Ranking eight arrangements of two electrons on four charges 3/2 at R = 1.5 bohr

Two electrons (three for doublets and quartets) move in the continuum around fixed charges Z = 3/2, 3/2, 3/2 and 3/2. In atomic units Ĥ is the sum of h = −∇²/2 − ΣZ/r for each electron and the Coulomb energies among the electrons and among the centres. With R = 1.5, the shapes are:
(a) X(1), X(2), X(3) and X(4) lie on a line in that order, with spacing R (D∞h)
(b) X(1), X(2), X(3) and X(4) lie on a line in that order, with spacings R, 2R/3 and R (D∞h)
(c) X(1), X(2), X(3) and X(4) lie on a line in that order, with spacings R, 3R/2 and R (D∞h)
(d) X(1), X(2), X(3) and X(4) lie on a line in that order, with spacings R, 2R and R (D∞h)
(e) X(2), X(3) and X(4) form an equilateral triangle, at a distance R from X(1) at its centre (D3h)
(f) X(1), X(2), X(3) and X(4) go round a square of side R (D4h, in the xy plane, with X(1) at (1.06, 0, 0))
(g) X(1), X(2), X(3) and X(4) form a regular tetrahedron of edge R (Td)
(h) X(1), X(2), X(3) and X(4) go round a rhombus of side R, whose angle at X(1) is 60° (D2h, in the xy plane, with X(1) at (1.30, 0, 0) and X(2) at (0, 0.75, 0))
How are their lowest singlets, triplets, doublets and quartets ordered?

Bounds are rounded outwards (lower ones down, upper ones up). Widths come from the printed bounds.

Each shape's own Coulomb energy, and certified bounds on its lowest one-electron levels, are:

shape | centres' energy | lower bounds on the levels of h
(a) | 3·(9/4)/1.5 + 2·(9/4)/3 + (9/4)/4.5 = 6.5 | 1σg −3.811, 1σu −3.308, 2σg −2.717
(b) | (9/4)/1 + 2·(9/4)/1.5 + 2·(9/4)/2.5 + (9/4)/4 = 7.6125 | 1σg −4.378, 1σu −3.381, 2σg −2.864
(c) | 2·(9/4)/1.5 + (9/4)/2.25 + 2·(9/4)/3.75 + (9/4)/5.25 ≈ 5.629 | 1σg −3.3326, 1σu −3.1764, 2σg −2.5203
(d) | 2·(9/4)/1.5 + (9/4)/3 + 2·(9/4)/4.5 + (9/4)/6 = 5.125 | 1σg −3.0908, 1σu −3.0483, 2σg −2.3321
(e) | 3·(9/4)/1.5 + 3·(9/4)/2.598 ≈ 7.098 | 1a₁′ −4.153, 1e′ −3.159, 2a₁′ −2.524
(f) | 4·(9/4)/1.5 + 2·(9/4)/2.1213 ≈ 8.121 | 1a₁g −4.433, 1eu −3.478, 1b₁g −2.585
(g) | 6·(9/4)/1.5 = 9 | 1a₁ −4.840, 1t₂ −3.425, 2a₁ −2.168
(h) | 5·(9/4)/1.5 + (9/4)/2.598 ≈ 8.366 | 1ag −4.580, 1b₃u −3.544, 1b₂u −3.361

The electrons' repulsion is positive, so filling those levels gives a lower bound, called bare. Bazley's bound restores part of the repulsion, by the Cauchy–Schwarz inequality 1/r₁₂ ≥ (Q r₁₂ Q)⁻¹ on a set Q of orbital pairs. Correlated Gaussians give the upper bound. If that lies below Bazley's bound ρ on the next level of the same symmetry (or a later one, if several are treated together), their residual, weighted by the inverse kinetic energy, gives a third lower bound (Temple and Lehmann). The lowest singlet has no node and so is totally symmetric, while for other spins the lower bounds are taken over every symmetry and Gaussians are tried in the likeliest. The leading configurations' weights are uncertified. Energies below include the centres' own, unrounded. Each enclosure's width is divided by the difference between the table's highest and lowest upper bounds, and braces group overlapping enclosures.

singlet | lowest found | bare | Bazley | best enclosure | width
(a) | ¹Σg⁺ (1σg)² 89% | −1.122 | −0.413 | [−0.3808953, −0.3808730] | 0.0022%
(b) | ¹Σg⁺ (1σg)² 94% | −1.144 | −0.208 | [−0.1623144, −0.1623033] | 0.0011%
(c) | ¹Σg⁺ (1σg)² 70% | −1.037 | −0.584 | [−0.5719278, −0.5719003] | 0.0028%
(d) | ¹Σg⁺ (1σg)² 56% | −1.057 | −0.765 | [−0.7609381, −0.7609210] | 0.0017%
(e) | ¹A₁′ (1a₁′)² 95% | −1.208 | −0.381 | [−0.3383397, −0.3383141] | 0.0026%
(f) | ¹A₁g (1a₁g)² 97% | −0.745 | 0.036 | [0.06386838, 0.06387463] | 0.00063%
(g) | ¹A₁ (1a₁)² 98% | −0.680 | 0.204 | [0.2315153, 0.2315277] | 0.0012%
(h) | ¹Ag (1ag)² 97% | −0.794 | 0.041 | [0.0801047, 0.0801695] | 0.0065%

So (d) < (c) < (a) < (e) < (b) < (f) < (h) < (g), with (d) the lowest of these by at least 0.1889932. Of 28 comparisons with the upper bounds, the bare bounds settle 2, Bazley's 26 and the best 28. Without the centres' energy the order is (g) < (h) < (f) < (b) < (e) < (a) < (c) < (d).

triplet | lowest found | bare | Bazley | best enclosure | width
(a) | ³Σu⁺ 1σg 1σu 97% | −0.619 | −0.169 | [−0.1611541, −0.1611422] | 0.00056%
(b) | ³Σu⁺ 1σg 1σu 98% | −0.147 | 0.393 | [0.4020123, 0.4020263] | 0.00066%
(c) | ³Σu⁺ 1σg 1σu 98% | −0.881 | −0.551 | [−0.54375104, −0.54374133] | 0.00046%
(d) | ³Σu⁺ 1σg 1σu 99% | −1.015 | −0.762 | [−0.75874965, −0.75874401] | 0.00026%
(e) | ³E′ 1a₁′ 1e′ 99% | −0.214 | 0.317 | [0.328081, 0.328227] | 0.0069%
(f) | ³Eu 1a₁g 1eu 99% | 0.210 | 0.772 | [0.78006340, 0.78006982] | 0.00030%
(g) | ³T₂ 1a₁ 1t₂ 99% | 0.735 | 1.363 | [1.3713399, 1.3713757] | 0.0017%
(h) | ³B₃u 1ag 1b₃u 99% | 0.242 | 0.801 | [0.8134666, 0.8135095] | 0.0020%

So (d) < (c) < (a) < (e) < (b) < (f) < (h) < (g), with (d) the lowest of these by at least 0.21499297. Of 28 comparisons with the upper bounds, the bare bounds settle 17, Bazley's 28 and the best 28. Without the centres' energy the order is (g) < (h) < (f) < (b) < (e) < (a) < (c) < (d).

doublet | lowest found | bare | Bazley | best enclosure | width
(a) | ²Σu⁺ | −4.430 | −2.682 | [−2.6425, −2.6126] | 3.2%
(b) | ²Σu⁺ | −4.525 | −2.456 | [−2.39701, −2.39215] | 0.51%
(c) | ²Σu⁺ | −4.214 | −2.781 | [−2.71864, −2.71087] | 0.82%
(d) | ²Σu⁺ | −4.105 | −2.835 | [−2.8062, −2.7708] | 3.7%
(e) | ²E′ | −4.367 | −2.438 | [−2.438, −2.3735] | 6.8%
(f) | ²Eu | −4.223 | −2.194 | [−2.14197, −2.13420] | 0.82%
(g) | ²T₂ | −4.105 | −1.879 | [−1.83006, −1.82490] | 0.55%
(h) | ²B₃u | −4.338 | −2.288 | [−2.21685, −2.21041] | 0.68%

So (d) < (c) < (a) < {(e), (b)} < (h) < (f) < (g), with (d) the lowest of these by at least 0.05216. Of 28 comparisons with the upper bounds, the bare bounds settle 0, Bazley's 26 and the best 27. Without the centres' energy the order is (g) < (h) < (f) < (b) < (e) < (a) < (c) < (d).

quartet | lowest found | bare | Bazley | best enclosure | width
(a) | ⁴Σu⁺ | −3.336 | −2.045 | [−2.02293, −2.01446] | 0.58%
(b) | ⁴Σu⁺ | −3.011 | −1.601 | [−1.57923, −1.57778] | 0.099%
(c) | ⁴Σu⁺ | −3.401 | −2.267 | [−2.23396, −2.23153] | 0.17%
(d) | ⁴Σu⁺ | −3.347 | −2.336 | [−2.3229, −2.3060] | 1.1%
(e) | ⁴A₂′ | −3.373 | −1.900 | [−1.88258, −1.87767] | 0.33%
(f) | ⁴A₂g | −3.268 | −1.573 | [−1.550318, −1.549772] | 0.037%
(g) | ⁴T₁ | −2.690 | −0.858 | [−0.83724, −0.83547] | 0.12%
(h) | ⁴B₁g | −3.119 | −1.383 | [−1.35203, −1.34793] | 0.28%

So (d) < (c) < (a) < (e) < (b) < (f) < (h) < (g), with (d) the lowest of these by at least 0.07204. Of 28 comparisons with the upper bounds, the bare bounds settle 0, Bazley's 28 and the best 28. Without the centres' energy the order is (g) < (h) < (f) < (b) < (e) < (a) < (c) < (d).